The one-dimensional soft-Coulomb model of [H–Li–H]⁺

Four electrons on a continuous line repel by w(r) = 1/√(r² + 1), in atomic units. Fixed nuclei of charges 1, 3 and 1 at x = −3.5, −0.5 and 3.5 attract each with v(x) = −1/√((x + 3.5)² + 1) − 3/√((x + 0.5)² + 1) − 1/√((x − 3.5)² + 1). E is the lowest singlet. Nuclear repulsion is not included.

Bounds, including those on v, orbital energies and Onsager's cost, are rounded outwards (lower ones down, upper ones up). Gaps and the percentage recovered come from the printed numbers.

Cutting the line at ±11 with Neumann conditions can only lower E, and v ≥ −0.486 outside. With one, two, three or four electrons out there, their repulsion dropped and the rest bounded as below, the energy is at least −6.223 − 0.486 = −6.709, −5.077 − 2 × 0.486 = −6.049, −2.919 − 3 × 0.486 = −4.377 or −4 × 0.486 = −1.944. So a lower bound for |x| < 11 holds on the whole line, up to −6.709.

At the nuclei, v(−3.5) = −1 − 3/√10 − 1/√50 = −2.090, v(−0.5) = −1/√10 − 3 − 1/√17 = −3.559 and v(3.5) = −1/√50 − 3/√17 − 1 = −1.869. Inside the cuts, orbitals 1 to 6 have energies of at least −2.919, −2.061, −1.719, −1.480, −1.149, −0.881. Dropping w gives E ≥ −2 × 2.919 − 2 × 2.061 = −9.960.

Onsager: w is positive definite, so the four electrons with countercharges 0.8, 1.9 and 0.8 at −3.5, −0.5 and 3.5 have energy ≥ 0, self-terms included. In place of their repulsion, v becomes −0.2/√((x + 3.5)² + 1) − 1.1/√((x + 0.5)² + 1) − 0.2/√((x − 3.5)² + 1), at a cost of ½(4 + 0.8² + 1.9² + 0.8²)w(0) + 1.52w(3) + 1.52w(4) + 0.64w(7) ≤ 5.385. The new levels inside the cuts give E ≥ −2 × 0.871 − 2 × 0.479 − 5.385 = −8.085, recovering 65% of w's effect (about 2.89).

A preliminary trial state gives E ≤ −7.06. Bazley's inequality w ≥ P[P(w + c)⁻¹P]⁻¹P − c holds for any projection P and shift c > 0. If P keeps the orbital products with energy under the cutoff −7.06 + 6c, all others stay at or above −7.06, and a finite matrix gives the bound. Projected singly, the pairs in the orbitals (1,1,2,2), even or odd under exchange, would trade means for harmonic means:
pair | number | ⟨w⟩ | 1/⟨1/(w + 0.1)⟩ − 0.1
(1,1) even | 1 | 0.784 | 0.735
(1,2) odd | 3 | 0.572 − 0.082 ≈ 0.490 | 0.445
(1,2) even | 1 | 0.572 + 0.082 ≈ 0.654 | 0.572
(2,2) even | 1 | 0.554 | 0.444
First order is about −9.960 + 0.784 + 3 × 0.490 + 0.654 + 0.554 ≈ −6.498. The cutoff −6.46 keeps 179 singlets and gives −7.084. The best trial state's main configurations in the first eight orbitals have these uncertified weights.
orbitals | energy | in that matrix's lowest state | in the best trial state
(1,1,2,4) | −2 × 2.919 − 2.061 − 1.480 = −9.379 | 0.3801 | 0.3795
(1,1,3,3) | −2 × 2.919 − 2 × 1.719 = −9.276 | 0.1824 | 0.1806
(1,1,2,2) | −2 × 2.919 − 2 × 2.061 = −9.960 | 0.1667 | 0.1668
(1,1,4,4) | −2 × 2.919 − 2 × 1.480 = −8.798 | 0.0853 | 0.0861
(1,1,2,3) | −2 × 2.919 − 2.061 − 1.719 = −9.618 | 0.0864 | 0.0859
(1,1,3,5) | −2 × 2.919 − 1.719 − 1.149 = −8.706 | 0.0528 | 0.0526
(1,1,2,6) | −2 × 2.919 − 2.061 − 0.881 = −8.780 | 0.0113 | 0.0111
all others | – | 0.0350 | 0.0374

Rayleigh–Ritz with walls at ±11 gives upper bounds, and gaps are relative to w's effect, 2.89.
c | cutoff | Neumann states | lower | upper | gap | time
0.1 | −6.46 | 179 | −7.084 | −7.070 | 0.48% | 90 ms
0.3 | −5.26 | 542 | −7.0764 | −7.0722 | 0.15% | 0.27 s
0.5 | −4.06 | 1350 | −7.0744 | −7.0726 | 0.062% | 1.3 s
So −7.0744 ≤ E ≤ −7.0726. The trial state has ⟨Σw⟩ ≈ 2.27 and largest natural occupations 1.991, 1.352, 0.644, 0.009, with 0.95, 2.10 and 0.95 electrons nearest to x = −3.5, −0.5 and 3.5.

Moving the three nuclei gives:
spacings | nuclear repulsion | that plus E
2, 3 | 3w(2) + 3w(3) + w(5) = 2.4864 | [−5.2187, −5.2143]
2.5, 3.5 | 3w(2.5) + 3w(3.5) + w(6) = 2.1027 | [−5.2475, −5.2433]
3, 4 | 3w(3) + 3w(4) + w(7) = 1.81771 | [−5.2567, −5.2548]
3.5, 4.5 | 3w(3.5) + 3w(4.5) + w(8) = 1.5990 | [−5.2631, −5.2588]
4.5, 5.5 | 3w(4.5) + 3w(5.5) + w(10) = 1.2870 | [−5.2628, −5.2550]